Adsorbed layer on the stuffed honeycomb lattice, with V₁, V₁′, W, ε_A and ε_B

The infinite stuffed honeycomb lattice consists of the integer points (x, y), of type A where x − y is divisible by 3 and B elsewhere, with metric R² = x² + xy + y². Each site has an occupation n = 0 or 1, and H = Σ V nᵢnⱼ + Σ W nᵢnⱼnₖ, counting each pair once, with couplings labelled by symmetry class. A particle also costs ε_A on type A and ε_B on type B. The particles model adatoms on the top (A) and hollow (B) sites of a close-packed layer, ignoring any lower symmetry of the substrate. W acts on every image of the equilateral triangle (0,0), (1,0), (0,1) (2 per site).

class | R² | example | pairs per site
1 | 1 | (0,0) to (1,0), A–B | 2
1′ | 1 | (1,0) to (0,1), B–B | 1

Bound the least energy per site E₀ at each coverage θ from 0 to 1, for (V₁, V₁′, W, ε_A, ε_B) = (5, 5, −1, 0, 3), (5, 4, 2, 0, 3), (12, 1, 3, 0, 0), (5, 4, −2, 0, 3) and (8, −8, −4, 3, 0).

With spatial averages θ = ⟨n⟩, P = ⟨nᵢnⱼ⟩ and T = ⟨nᵢnⱼnₖ⟩, the energy per site is E = 2V₁P₁ + V₁′P₁′ + 2WT + (1/3)ε_A θ_A + (2/3)ε_B θ_B. An inequality that holds in every state of a small cluster can be averaged over all the cluster's symmetry images. That makes it a linear constraint on these moments in any configuration, periodic or not. Below, a, b, c, … are the values on a cluster's sites, in order, and brackets give the classes of their pairs. Coexisting domains of two structures attain the chord between their points (θ, E). Kanamori's method proves a chord to be E₀ by writing E minus the chord as a sum of nonnegative terms. Overall θ = (θ_A + 2θ_B)/3.

For (5, 5, −1, 0, 3), E = 2θ_B + 10P₁ + 5P₁′ − 2T. A search of periodic cells suggests these structures, with moments (θ_A, θ_B, P₁, P₁′, T):
I: the empty lattice; (0, 0, 0, 0, 0); θ = 0, E = 0
II: particles on type A and vacancies on type B; (1, 0, 0, 0, 0); θ = 1/3, E = 0
III: vacancies only where x − y ≡ 1 mod 3 (3-site cell); (1, 1/2, 1/2, 0, 0); θ = 2/3, E = 6
IV: the full lattice; (1, 1, 1, 1, 1); θ = 1, E = 15

On the equilateral triangle a (0,0), b (1,0), c (0,1) [types ABB; ab, ac in class 1; abc in T], ⟨ab(1−c) + ac(1−b)⟩ = 2P₁ − 2T, so L₁ = P₁ − T ≥ 0.
Chord I–II is exact, as E = 2L₁ + 2θ_B + 8P₁ + 5P₁′ ≥ 0.
On the equilateral triangle a (0,0), b (1,0), c (0,1) [types ABB; ab, ac in class 1; bc in 1′; abc in T], L₂ = ⟨(1−a)(1−b)(1−c)⟩ = 1 − θ_A − 2θ_B + 2P₁ + P₁′ − T ≥ 0.
Chord II–III is exact, as E − (18θ − 6) = 5L₂ + (1 − θ_A) + 3T ≥ 0.
On (0,0), (1,0) [types AB; in class 1], L₃ = ⟨(1−a)(1−b)⟩ = 1 − θ_A − θ_B + P₁ ≥ 0.
On (1,0), (0,1) [types BB; in class 1′], L₄ = ⟨(1−a)(1−b)⟩ = 1 − 2θ_B + P₁′ ≥ 0.
Chord III–IV is exact, as E − (27θ − 12) = 2L₂ + 6L₃ + 3L₄ + (1 − θ_A) ≥ 0.

So at chemical potential μ the ground state has θ = 1/3 for 0 < μ < 18 and θ = 2/3 for 18 < μ < 27. A linear program at fixed θ also bounds E₀, starting from the range that the one-site moments leave each term alone (Fréchet's inequalities). The table gives its bound at the θ of II and III as larger clusters are admitted, and the worst gap there, relative to the 61/27 by which II beats a random arrangement with the same θ, which has E = 61/27.

θ | 1/3 | 2/3 | gap
each term alone (Fréchet) | 0 | 5 | 44%
plus L on ≤ 3 sites | 0 | 6 | 0

For (5, 4, 2, 0, 3), E = 2θ_B + 10P₁ + 4P₁′ + 4T. The candidates are:
I: θ = 0, E = 0
II: θ = 1/3, E = 0
V: vacancies on type A and particles on type B; (0, 1, 0, 1, 0); θ = 2/3, E = 6
IV: θ = 1, E = 20

Chord I–II is exact, as E = 2θ_B + 10P₁ + 4P₁′ + 4T ≥ 0.
Chord II–V is exact, as E − (18θ − 6) = 4L₂ + 2L₃ + 8T ≥ 0.
On the sites of L₁, L₅ = ⟨a(1−b)(1−c)⟩ = θ_A − 2P₁ + T ≥ 0.
Chord V–IV is exact, as E − (42θ − 22) = 18L₃ + 4L₄ + 4L₅ ≥ 0.
So θ = 1/3 for 0 < μ < 18 and θ = 2/3 for 18 < μ < 42.

For (12, 1, 3, 0, 0), E = 24P₁ + P₁′ + 6T. The candidates are:
I: θ = 0, E = 0
VI: particles only where x − y ≡ 1 mod 3 (3-site cell); (0, 1/2, 0, 0, 0); θ = 1/3, E = 0
V: θ = 2/3, E = 1
IV: θ = 1, E = 31

Chord I–VI is exact, as E = 24P₁ + P₁′ + 6T ≥ 0.
Chord VI–V is exact, as E − (3θ − 1) = L₂ + 22P₁ + 7T ≥ 0.
Chord V–IV is exact, as E − (90θ − 59) = 36L₃ + L₄ + 6L₅ + 22(1 − θ_B) ≥ 0.
So θ = 1/3 for 0 < μ < 3 and θ = 2/3 for 3 < μ < 90.

For (5, 4, −2, 0, 3), E = 2θ_B + 10P₁ + 4P₁′ − 4T. The candidates are:
I: θ = 0, E = 0
II: θ = 1/3, E = 0
IV: θ = 1, E = 12

Chord I–II is exact, as E = 4L₁ + 2θ_B + 6P₁ + 4P₁′ ≥ 0.
Chord II–IV is exact, as E − (18θ − 6) = 4L₂ + 2L₃ ≥ 0.
So θ = 1/3 for 0 < μ < 18.

For (8, −8, −4, 3, 0), E = θ_A + 16P₁ − 8P₁′ − 8T. The candidates are:
I: θ = 0, E = 0
V: θ = 2/3, E = −8
IV: θ = 1, E = 1

On the sites of L₄, L₆ = ⟨b(1−a)⟩ = θ_B − P₁′ ≥ 0.
Chord I–V is exact, as E + 12θ = 8L₁ + 8L₆ + 5θ_A + 8P₁ ≥ 0.
Chord V–IV is exact, as E − (27θ − 26) = 8L₁ + 8L₃ + 10(1 − θ_B) + 8(1 − P₁′) ≥ 0.
So θ = 2/3 for −12 < μ < 27.

The searches whose results were kept took 0.02 s, with candidate clusters and inequalities already listed.